Effective mass along ∇x from the ground state's density, in a tetragonal lattice with space group P4/mmm

In the infinite continuum, H = −∇² + (∇²√ρ)/√ρ has ground state √ρ, where

ρ = 1 + 0.2 C₁ − 0.25 C₂
C₁ = cos x + cos y
C₂ = cos x cos z + cos y cos z

The coordinates are the phases of the reciprocal basis vectors, in which ∇² = ∂x² + ∂y² + 1.5∂z². For small k along ∇x the lowest band is φ|k|². Bound φ = m/m*, which is also a mean-field condensate's superfluid fraction at this density.

Bounds are rounded outwards (lower ones down, upper ones up). Percentages come from the printed numbers.

For periodic u, the state √ρ exp(iκ(x + u)) has energy κ²J, where J = ⟨ρ|∇(x + u)|²⟩ is a mean over the cell. The best u is exact to order κ², so φ = min J. Term by term, 0.1 ≤ ρ ≤ 1.9, so φ ≥ 0.1. By Cauchy–Schwarz, any conserved current also gives a lower bound. A uniform one gives φ ≥ 1/⟨1/ρ⟩ ≥ 0.89, and straight streamlines (Leggett) the mean of each line's harmonic mean, φ ≥ 0.95. At fixed x, ρ averages to 1 + 0.2 cos x, so the best u(x) gives the harmonic mean of that, φ ≤ 0.980.

Any u has a residual r = ∇·ρ∇(x + u), and correcting it would lower J by exactly ⟨r (−∇·ρ∇)⁻¹ r⟩. Replacing ρ there by its extremes puts the minimum between J − R/0.1 and J − R/1.9, where R = ⟨r (−∇²)⁻¹ r⟩. These eight waves are needed, with −∇²f = tf:

wave | t | mean square
f₁ = sin x | 1 | 1/2
f₂ = sin x cos z | 2.5 | 1/4
f₃ = sin x cos y | 2 | 1/4
f₄ = sin x cos y cos z | 3.5 | 1/8
f₅ = sin 2x | 4 | 1/2
f₆ = sin 2x cos z | 5.5 | 1/4
f₇ = sin x cos y cos 2z | 8 | 1/8
f₈ = sin 2x cos 2z | 10 | 1/4

∇x·∇C₁ = −f₁ and ∇x·∇C₂ = −f₂. So u = 0 has r = −0.2 f₁ + 0.25 f₂ and R = 0.2²×(1/2)/1 + 0.25²×(1/4)/2.5 ≈ 0.02625, giving 0.737 ≤ φ ≤ 0.987, which gains nothing from below. Next vary u in f₁ and f₂.

−∇·(C₁∇f₁) = f₃ + f₅
−∇·(C₂∇f₁) = f₄ + f₆
−∇·(C₁∇f₂) = (5/2) f₄ + (7/4) f₆
−∇·(C₂∇f₂) = (1/2) f₃ + (1/2) f₅ + 2 f₇ + (5/4) f₈

With coefficients c₁ and c₂, J = 1 + 0.2 c₁ − 0.125 c₂ + 0.5 c₁² + 0.625 c₂². Near its minimum, u = −0.2 f₁ + 0.1 f₂ has J ≈ 0.97375 and
r = 0.0525 f₃ − 0.1 f₄ + 0.0525 f₅ − 0.085 f₆ + 0.05 f₇ + 0.03125 f₈.
Then R ≈ 0.00144 (its largest parts being 25% from f₄, 24% from f₅ and 24% from f₃), so 0.959 ≤ φ ≤ 0.973. The best u has the symmetry of ∇x·∇ρ, and all such waves up to a cutoff give:

symmetrized waves in u | J ≤ | φ ≥ | φ ≤ | width/(1 − φ) | time
3 with t ≤ 2.5 | 0.974 | 0.962 | 0.973 | 39% | 1 ms
7 with t ≤ 5 | 0.9727 | 0.9675 | 0.9724 | 17% | 1 ms
18 with t ≤ 10 | 0.97200 | 0.97132 | 0.97197 | 2.3% | 1 ms
43 with t ≤ 18.5 | 0.971898 | 0.971830 | 0.971895 | 0.23% | 2 ms
96 with t ≤ 33.5 | 0.9718852 | 0.9718764 | 0.9718848 | 0.030% | 2 ms
213 with t ≤ 58 | 0.97188340 | 0.97188268 | 0.97188336 | 0.0024% | 6 ms

So 1.02893005 ≤ m*/m ≤ 1.02893078. Second order in ρ − 1 gives 1 − 0.02625, which is provably too high, by about 6.6% of 1 − φ. Along ∇z, φ lies in [0.9789, 0.9790], so that direction is lighter.

Changing the modulation gives:

ρ | second order | certified φ
1 + 0.1 C₁ − 0.125 C₂ | 0.9934 | [0.9933, 0.9934]
1 − 0.25 C₂ | 0.9938 | [0.9936, 0.9937]
1 + 0.2 C₁ | 0.9800 | [0.9795, 0.9796]